Weighted clusters for the SU(3) Heisenberg model on the Lieb lattice

SU(3) spins, each with three colours, sit on the infinite Lieb lattice (a square lattice with an extra site on every bond). Its 2D cell has three sites (A, B1, B2), and B1(0,1) is B1 shifted by (0,1) cells. Each cell's four bonds are equivalent, with J = 1: A–B1, A–B1(0,1), A–B2, A–B2(1,0).
H = Σ J Pᵢⱼ counts each bond once. Pᵢⱼ swaps two sites' colours. Bound the ground-state energy per site, e.

Bounds are rounded outwards (lower ones down, upper ones up). Gaps and percentages come from the printed numbers.

Let p be the mean of ⟨P⟩ over the bonds. Then e = (4/3)p. The contents of Young diagrams with at most three rows show 4p ≥ −2 on a four-arm star (A, B1, B2, B1(0,1), B2(1,0)). Multiplying by 1/3 gives e ≥ −0.6667.

Any state bounds e from above. These repeat a unit along the given cell vectors, perhaps with commuting or disjoint gates on top, so that interval arithmetic can evaluate them on the infinite lattice.
optimized unit | repeated by | e ≤
three unentangled spins | (1,0) (0,1) | 10⁻⁶
one 9-site cluster | (1,0) (0,3) | −0.4960
one 9-site cluster joined by three 3-site gates | (1,0) (0,3) | −0.5436

For Anderson's cluster bound, spread one cell's total coupling, 4 for p, over the matching terms in a cluster, to make an operator W. Averaged over its symmetry copies, ⟨W⟩ = 3e in the ground state, so e ≥ λ/3 for its lowest eigenvalue λ. The weights can be tuned, and other terms added with weights that cancel over equivalent places, since neither changes that average. These are five of 32 clusters tried with tuned weights, each the best trade-off of bound and simplicity in its size range, except IV, picked as a weaker contrast:
I, A with its four neighbours: A, B1, B2, B1(0,1), B2(1,0)
II, A with its four neighbours and one further site: A, B1, B1(0,1), B2, B2(1,0), A(0,−1)
III, B1 with its two neighbours and six further sites: B1, A, A(0,−1), B1(0,1), B1(0,−1), B2, B2(1,0), B2(0,−1), B2(1,−1)
IV, A with its four neighbours and four further sites: A, B1, B2, B1(0,1), B2(1,0), A(1,0), A(−1,0), A(0,1), A(0,−1)
V, B1 with its two neighbours and eight further sites: B1, A, A(0,−1), B1(0,1), B1(0,−1), A(0,1), A(0,−2), B2, B2(1,0), B2(0,−1), B2(1,−1)

The table has certified lower bounds on e, with the number of free weights in brackets. The gap is from a row's best bound to the best trial state's energy, relative to 0.9880, that state's depth below the infinite-temperature energy 4/9.
cluster | sites | bonds | equal weights | tuned weights | added pair terms | added three-site terms | gap | seconds
I | 5 | 4 | −0.6667 | none free | none free | none free | 12% | <0.1
II | 6 | 5 | −0.7772 | −0.6667 (3) | −0.6667 (5) | −0.6667 (9) | 12% | 0.3
III | 9 | 8 | −0.6623 | −0.6564 (2) | −0.6561 (4) | −0.6535 (8) | 11% | 0.9
IV | 9 | 8 | −0.8981 | −0.6667 (1) | none free | none free | 12% | 0.7
V | 11 | 10 | −0.7729 | −0.6550 (3) | −0.6540 (8) | not run | 11% | 13
On III, tuned weights close 5.0% of the gap from −0.6623, added pair terms 0.25% and added three-site terms 2.2%.

Number the sites of III from 1 to 9. Each row's terms share its weight evenly.
for | terms | equal weight | mean in a ground state of that W | tuned weight
p | 1–2, 1–3 | 1 | −0.207 | 1.18
p | 2–4, 3–5 | 1 | −0.566 | 0.94
p | 2–6, 2–7, 3–8, 3–9 | 2 | −0.607 | 1.88
Equal weights let p be −0.607 on 2–6 but −0.207 on the equivalent 1–2. Tuning gives these two terms the weights 0.47 and 0.59, and both means become −0.492 in a mixture of the tuned W's lowest states. For the Young diagrams [3,3,3], [4,3,2], [5,2,2], [4,4,1], [5,3,1], W's lowest levels are −1.9691, −1.9687, −1.9495, −1.7163, −1.6920, and no other sector goes below the least of them. With these rounded weights, interval Cholesky factorization proves W ≥ −1.9691, so e ≥ −0.6564.

The best lower bound is the table's entry for III with added three-site terms, whose certificate isn't printed. So −0.6535 ≤ e ≤ −0.5436, which is 0.5436 to 0.6535 below the unentangled state's 0. Diagonalizing 9 sites with periods (1,1) (1,−2) gives an uncertified −0.6667, which the lower bound rules out for the infinite lattice.